Weighted cluster bounds for the t–J model on a two-dimensional net with triangles, 10-rings and five sites per cell at n = 3/5

Spin-½ electrons move on an infinite two-dimensional lattice with sites A, B, C, D and E in each cell, and the operators c are projected so that no site is doubly occupied. Each cell's bonds, with the far end's cell offset in brackets, are of three types:
  α: A–D, A–E
  β: B–E, C–E, D–C(1,0), D–B(0,1)
  γ: D–E
Coordination numbers are 2 for A, B and C, and 4 for D and E.

  H = Σ_bonds [−t T_ij + J(S_i·S_j − (1/4) n_i n_j)],

with T_ij = Σ_σ (c†_iσ c_jσ + h.c.), n_i = n_i↑ + n_i↓ and S_i the spin at i. Here t = 1 and J = 0.4. There are n = 3/5 electrons per site, or 3 per cell, and e is the ground-state energy per site. How well do clusters of 2 to 10 sites bound e from below?

Bounds are rounded outwards (lower ones down, upper ones up), and levels are rounded down unless marked “about”. Unless stated otherwise, gaps and percentages come from the printed numbers.

Single bonds. Sharing each site's terms equally among its bonds writes H − μ Σ n_i, with μ = 1.6, as a sum of two-site operators h.
  α, 2 per cell (1 = A, 2 = D): h = −T_12 + 0.4 S_1·S_2 − 0.1 n_1 n_2 − 0.8 n_1 − 0.4 n_2. With N = 0 to 2 electrons the lowest levels are 0, −0.6 − 0.2√26 ≥ −1.6199 and −1.6.
  β, 4 per cell (1 = B, 2 = E): the same h as α.
  γ, 1 per cell (1 = D, 2 = E): h = −T_12 + 0.4 S_1·S_2 − 0.1 n_1 n_2 − 0.4(n_1 + n_2). The levels are 0, −1.4 and −1.2.
A cell has ⟨Σ n_i⟩ = 3, so e ≥ [2 × (−1.6199) + 4 × (−1.6199) − 1.4 + 1.6 × 3]/5 ≥ −1.2639.

Upper bounds come from trial states. Uncorrelated sites, filled at random, have energy −0.0504. A Fermi sea with one fixed spin direction on each site (a net spin of 0.30 per site) gives e ≤ −0.6882. Separate strips holding 13/14 of the bonds, in matrix-product states of bond dimension 120, give e ≤ −0.7838. A gap is the distance from a lower bound to −0.7838, relative to the energy −0.0504 + 0.7838 = 0.7334 gained over the uncorrelated sites.

Anderson's clusters. Averaging a ground state over the lattice's symmetries keeps its energy and gives equivalent terms equal means. The equivalent sites are B ~ C and D ~ E. So if a cluster operator h has the same total coefficient, for each type of term, as one cell of H − μ Σ n_i, then 5e − 3μ = ⟨h⟩, which is at least the lowest level λ of h over all sectors of particle number and Sᶻ. Each bound has its own best μ, and a cluster's means refer to a mixture of the lowest states of h with the right density. Several clusters (I, II, …) may share h, and then their λ add. In equal sharing, each of them counts once for every symmetric copy that it has per cell. The table gives the lower bound on e when each total is shared equally, and when the shares are optimized. Sites are named by position, so B10 is site B of cell (1,0).
row | sites | shape | bonds | largest sector | equal weights | optimized | gap | seconds
(a) | A00 D00 E00; A00 B00 E00 | triangle; path | 2α 1γ; 1α 1β | 6 | −1.1791 | −1.1730 | 53% | <0.1
(b) | A00 D00 E00; D00 B01 E01 | triangle; path | 2α 1γ; 2β | 6 | −1.1154 | −1.1154 | 45% | <0.1
(c) | A00 B00 D00 E00 | triangle, one dangling site | 2α 1β 1γ | 12 | −1.0596 | −1.0348 | 34% | <0.1
(d) | A00 B00 C00 D00 E00 | triangle, two dangling sites | 2α 2β 1γ | 30 | −0.9393 | −0.8852 | 14% | 0.1
(e) | A00 B00 C00 D00 E00 B01 | triangle, three dangling sites | 2α 3β 1γ | 90 | −0.9210 | −0.8836 | 14% | 0.1
(f) | A00 D00 E00 B01 E01 C10 | triangle, three dangling sites | 2α 3β 1γ | 90 | −0.9382 | −0.8748 | 12% | 0.2
(g) | A00 D00 E00 A01 B01 D01 E01 | two triangles | 4α 2β 2γ | 210 | −0.9696 | −0.9499 | 23% | 0.2
(h) | A00 B00 C00 D00 E00 B01 C10 | triangle, four dangling sites | 2α 4β 1γ | 210 | −0.8769 | −0.8769 | 13% | 0.1
(i) | A00 D00 E00 A01 B01 C01 D01 E01 | two triangles, one dangling site | 4α 3β 2γ | 560 | −0.9297 | −0.8720 | 12% | 1
(j) | A00 B00 C00 D00 E00 B01 E01 C10 | triangle, five dangling sites | 2α 5β 1γ | 560 | −0.8926 | −0.8653 | 11% | 0.8
(k) | A00 D00 E00 A01 B01 C01 D01 E01 C10 | two triangles, two dangling sites | 4α 4β 2γ | 1680 | −0.8966 | −0.8592 | 10% | 2
(l) | A00 B00 D00 E00 B01 A10 B10 C10 D10 E10 | two triangles, three dangling sites | 4α 5β 2γ | 4200 | −0.9119 | −0.8586 | 10% | 26
(m) | A00 D00 E00 A01 B01 C01 D01 E01 C10 E10 | two triangles, three dangling sites | 4α 5β 2γ | 4200 | −0.9146 | −0.8580 | 10% | 18
With equal weights (g), (i), (j), (k), (l) and (m) each lose to some smaller cluster. Optimized, (f) with 6 sites beats every equal-weight row. At equal size, optimized (h) beats (g) and (j) beats (i) despite having fewer bonds.

Number the sites as listed, from 1. Row (a) has bonds α 12 13, γ 23 in I and α 13, β 23 in II. Its optimized weights, at μ = −0.44, round to
  h on I = −0.3(T_12 + T_13)/2 − T_23 + 0.1(S_1·S_2 + S_1·S_3)/2 + 0.4 S_2·S_3 + 0.15(n_1 n_2 + n_1 n_3)/2 − 0.1 n_2 n_3 − 0.01 n_1 − 0.04(n_2 + n_3)/2.
  h on II = −1.7 T_13 − 4 T_23 + 0.7 S_1·S_3 + 1.6 S_2·S_3 − 0.35 n_1 n_3 − 0.4 n_2 n_3 + 0.45 n_1 + 0.88 n_2 + 0.92 n_3.
With 0, 1, 2, … electrons the lowest levels are about 0.00, −1.063, −1.065, −0.30 on I; 0.00, −3.483, −3.480, 0.23 on II. The proved minima give e ≥ [−1.0646 − 3.4826 − 0.44 × 3]/5 ≥ −1.1735. A separate certificate, not shown, has less rounded coefficients, and its own minima over all particle numbers give −1.1730.

Row (e) has bonds α 14 15, β 25 35 46, γ 45. Its optimized weights, at μ = 0.43, round to
  h = −0.27 T_14 − 1.73 T_15 − 3.86(T_25 + T_35)/2 − 0.14 T_46 − T_45 − 0.18 S_1·S_4 + 0.98 S_1·S_5 + 1.6(S_2·S_5 + S_3·S_5)/2 + 0.4 S_4·S_5 − 0.2 n_1 n_4 − 0.27(n_2 n_5 + n_3 n_5)/2 − 0.13 n_4 n_6 − 0.1 n_4 n_5 − 0.43 n_1 − 0.9(n_2 + n_3)/2 + 0.04 n_6 − 0.86 n_5.
The levels are about 0.00, −4.06, −5.59, −5.705, −5.710, −5.65, −4.04. The proved minimum gives e ≥ [−5.7102 + 0.43 × 3]/5 ≥ −0.8841. A separate certificate with less rounded coefficients gives −0.8836.

Row (f) has bonds α 12 13, β 24 26 45, γ 23. Its optimized weights, at μ = 0.35, round to
  h = −1.67 T_12 − 0.33 T_13 − 1.91 T_24 − 1.7 T_26 − 0.39 T_45 − T_23 + 0.91 S_1·S_2 − 0.11 S_1·S_3 + 0.87 S_2·S_4 + 0.47 S_2·S_6 + 0.26 S_4·S_5 + 0.4 S_2·S_3 − 0.04 n_1 n_2 − 0.16 n_1 n_3 + 0.09 n_2 n_4 + 0.03 n_2 n_6 − 0.52 n_4 n_5 − 0.1 n_2 n_3 − 0.35 n_1 − 0.19 n_4 − 0.51 n_6 − 0.89 n_2 − 0.18 n_3 + 0.37 n_5.
The levels are about 0.00, −3.89, −5.32, −5.421, −5.427, −5.32, −3.64. The proved minimum gives e ≥ [−5.4270 + 0.35 × 3]/5 = −0.8754. A separate certificate with less rounded coefficients gives −0.8748.

Row (k) has bonds α 12 13 47 48, β 25 29 58 68, γ 23 78. In its certificate, at μ = 0.44, h is the sum over rows of the coefficient times the average of the operators.
operators | equal share | mean at equal shares (uncertified) | optimized coefficient, rounded
T_ij on α bonds, total −2:
  T_12, T_48 | 1/2 | 0.41 | −1.67
  T_13, T_47 | 1/2 | 0.75 | −0.33
T_ij on β bonds, total −4:
  T_25, T_58 | 1/2 | 0.52 | −2.49
  T_29, T_68 | 1/2 | 0.68 | −1.51
S_i·S_j on α bonds, total 0.8:
  S_1·S_2, S_4·S_8 | 1/2 | −0.08 | 0.87
  S_1·S_3, S_4·S_7 | 1/2 | −0.15 | −0.07
n_i n_j on α bonds, total −0.2:
  n_1 n_2, n_4 n_8 | 1/2 | 0.29 | −0.04
  n_1 n_3, n_4 n_7 | 1/2 | 0.20 | −0.16
S_i·S_j on β bonds, total 1.6:
  S_2·S_5, S_5·S_8 | 1/2 | −0.11 | 0.95
  S_2·S_9, S_6·S_8 | 1/2 | −0.13 | 0.65
n_i n_j on β bonds, total −0.4:
  n_2 n_5, n_5 n_8 | 1/2 | 0.32 | −0.4
  n_2 n_9, n_6 n_8 | 1/2 | 0.24 | 0
n_i on B and C, total −0.88:
  n_5 | 1/3 | 0.68 | −0.51
  n_6, n_9 | 2/3 | 0.63 | −0.37
n_i on D and E, total −0.88:
  n_2, n_8 | 1/2 | 0.56 | −0.72
  n_3, n_7 | 1/2 | 0.57 | −0.16
The terms that leave no choice add −(T_23 + T_78)/2 + 0.4(S_2·S_3 + S_7·S_8)/2 − 0.1(n_2 n_3 + n_7 n_8)/2 − 0.44(n_1 + n_4)/2.
The levels are about 0.00, −2.55, −4.24, −5.04, −5.584, −5.615, −5.617, −5.56, −5.04, −4.00. The proved minimum gives e ≥ [−5.6166 + 0.44 × 3]/5 ≥ −0.8594. A separate certificate with less rounded coefficients gives −0.8592. Equal weights let ⟨T_13⟩ exceed ⟨T_12⟩ by 0.34, and the optimum brings both to about 0.59.

Reweighting (k) gains 0.0374, or 33% of its gap at equal weights. By the unrounded bounds of separate runs, reweighting only T_ij gives 63% of that gain, only n_i n_j gives 14%, only S_i·S_j gives 7% and only n_i gives 1%. Reweighting all but T_ij gives 88%, all but n_i n_j gives over 99%, all but S_i·S_j gives 88% and all but n_i gives 99%.

The gap 0.0754 of (k) splits among the terms of H by the difference of their uncertified means:
term | coefficient per site | mean in the bound | in the best trial state | part of the gap
T_ij on β bonds | −0.8 | 0.5434 | 0.4523 | 0.0729
T_ij on γ bonds | −0.2 | 0.4238 | 0.4612 | −0.0075
S_i·S_j on β bonds | 0.32 | −0.1004 | −0.0653 | 0.0112
S_i·S_j on γ bonds | 0.08 | −0.0709 | −0.0978 | −0.0022
Five smaller terms, not listed, make up 0.0007. These approximate parts add up to 0.0751.

Result: −0.8580 ≤ e ≤ −0.7838, a gap of 10%. The lower bound comes from row (m), by a separate certificate that is not shown. The best mean-field energy found, −0.6882, is too high by 0.0956 to 0.1698.